How much charge puts LiH³⁺'s 4fφ level at −0.5?

An electron in ℝ³ has H = −½Δ − λ(3/r_A + 1/r_B) in atomic units, with A and B fixed 1.5 apart. 4fφ is the lowest level with axial angular momentum 3. We enclose the coupling λ at which its energy is −0.5.

Bounds are rounded outwards (lower ones down, upper ones up), and the denominator ⟨P·WP⟩ is rounded down. Gaps come from the printed bounds.

Put ξ = (r_A+r_B)/1.5, η = (r_B−r_A)/1.5 and ψ = (x+iy)³e^(−0.75ξ)P(ξ,η), with AB along z. Times 2r_Ar_B, the equation becomes LP = λWP, with W = 6ξ + 3η ≥ 3 and
LP = −(ξ²−1)(P_ξξ − 1.5P_ξ) − 8ξ(P_ξ − 0.75P) − (1−η²)(P_ηη − 0.5625P) + 8ηP_η.
L is symmetric for the weight [(ξ²−1)(1−η²)]³e^(−1.5ξ), under which ξ and η are independent, with ⟨ξ⟩ = 2147/435, ⟨ξ²⟩ = 35657/1305, ⟨η²⟩ = 1/9, ⟨η⁴⟩ = 1/33, ⟨η⁶⟩ = 5/429 and ⟨η⁸⟩ = 7/1287.

λ is the lowest eigenvalue of this problem, and Temple's bound needs a floor ρ under the second. The values of 1/λ are the eigenvalues of the attraction relative to −½Δ + 0.5. For one charge Z they are Z times 1/4 (once), 1/5, 1/6, …, from hydrogen's levels at m = 3. By Weyl's inequality, the sum's second is at most A's second plus B's first. So 1/λ₂ ≤ (3)(1/5) + (1)(1/4), and ρ = 20/17 will do. Adding the two top ones already gives λ ≥ 1.

L acts as
L(1) = 0.5625 + 6ξ − 0.5625η²,
L(η) = 8.5625η + 6ξη − 0.5625η³,
L(η²) = −2 + 18.5625η² + 6ξη² − 0.5625η⁴,
so P = 10 + 4η + η² has LP = 3.625 + 60ξ + 34.25η + 24ξη + 12.9375η² + 6ξη² − 2.25η³ − 0.5625η⁴ and WP = 60ξ + 30η + 24ξη + 12η² + 6ξη² + 3η³.
Then ⟨P·LP⟩/⟨P·WP⟩ ≈ 3146.924/3108.125, the mean, is between 1.01248 and 1.01249, so λ ≤ 1.01249. The residual f = LP − 1.01WP is
3.625 − 0.6ξ + 3.95η − 0.24ξη + 0.8175η² − 0.06ξη² − 5.28η³ − 0.5625η⁴.
Averaged over η, f² is about 14.481 − 4.6229ξ + 0.37451ξ², and its exact coefficients give ⟨f²⟩ ≤ 1.90. The variance is at most ⟨f²/W⟩/⟨P·WP⟩, and W ≥ 3 puts that under 1.90/(3×3108.125) ≤ 0.000204. Temple's bound, mean − variance/(ρ − mean), is λ ≥ 1.01248 − 0.000204/(20/17 − 1.01249) ≥ 1.0112.

Goerisch's device recovers what W ≥ 3 wastes: for any polynomial w, ⟨f²/W⟩ ≤ 2⟨fw⟩ − ⟨Ww²⟩ + ⟨(f−Ww)²⟩/3. From 0.634 at w = 0, the best w of degrees (0,1) in ξ and η gives 0.565 (λ ≥ 1.01137), (1,2) gives 0.198 (λ ≥ 1.01209), (1,4) gives 0.171 (λ ≥ 1.01214), (2,6) gives 0.108 (λ ≥ 1.01226) and (4,8) gives 0.0901 (λ ≥ 1.01230).

At w = 0, dropping any term but the 10 from 10 + 4η + η² leaves [0.935, 1.017] without 4η and [1.0074, 1.0126] without η².

Lehmann's method maximizes Temple's bound over all P of given degrees in ξ and η, still with ρ = 20/17. The small w has the same degrees as P, and the large w, which the gap refers to, one more in ξ and two more in η. Each row raises whichever degree turns out to help more.
degrees | λ ≥ (small w) | λ ≥ (large w) | λ ≤ | gap/λ | time
(0,0) | 0.942 | 1.006 | 1.017 | 1.1% | 1 ms
(0,1) | 1.00860 | 1.01184 | 1.01258 | 0.073% | 2 ms
(0,2) | 1.01142 | 1.01218 | 1.01248 | 0.030% | 3 ms
(1,2) | 1.012215 | 1.012356 | 1.012417 | 0.0060% | 7 ms
(2,2) | 1.012330 | 1.012391 | 1.012412 | 0.0021% | 20 ms
(3,2) | 1.012354 | 1.012400 | 1.012411 | 0.0011% | 20 ms
(3,3) | 1.0123998 | 1.0124055 | 1.0124096 | 0.00040% | 50 ms
(4,3) | 1.0124061 | 1.0124080 | 1.0124095 | 0.00015% | 70 ms
(5,3) | 1.01240798 | 1.01240888 | 1.01240942 | 5.3×10⁻⁵% | 0.1 s

By scaling, charges 3 and 1 at the distance 1.5λ have the energy (−0.5)/λ². By the virial theorem, distance times energy falls as they part, so LiH³⁺ at 1.5 has 4fφ above (−0.5)/1.012408 ≥ −0.4939.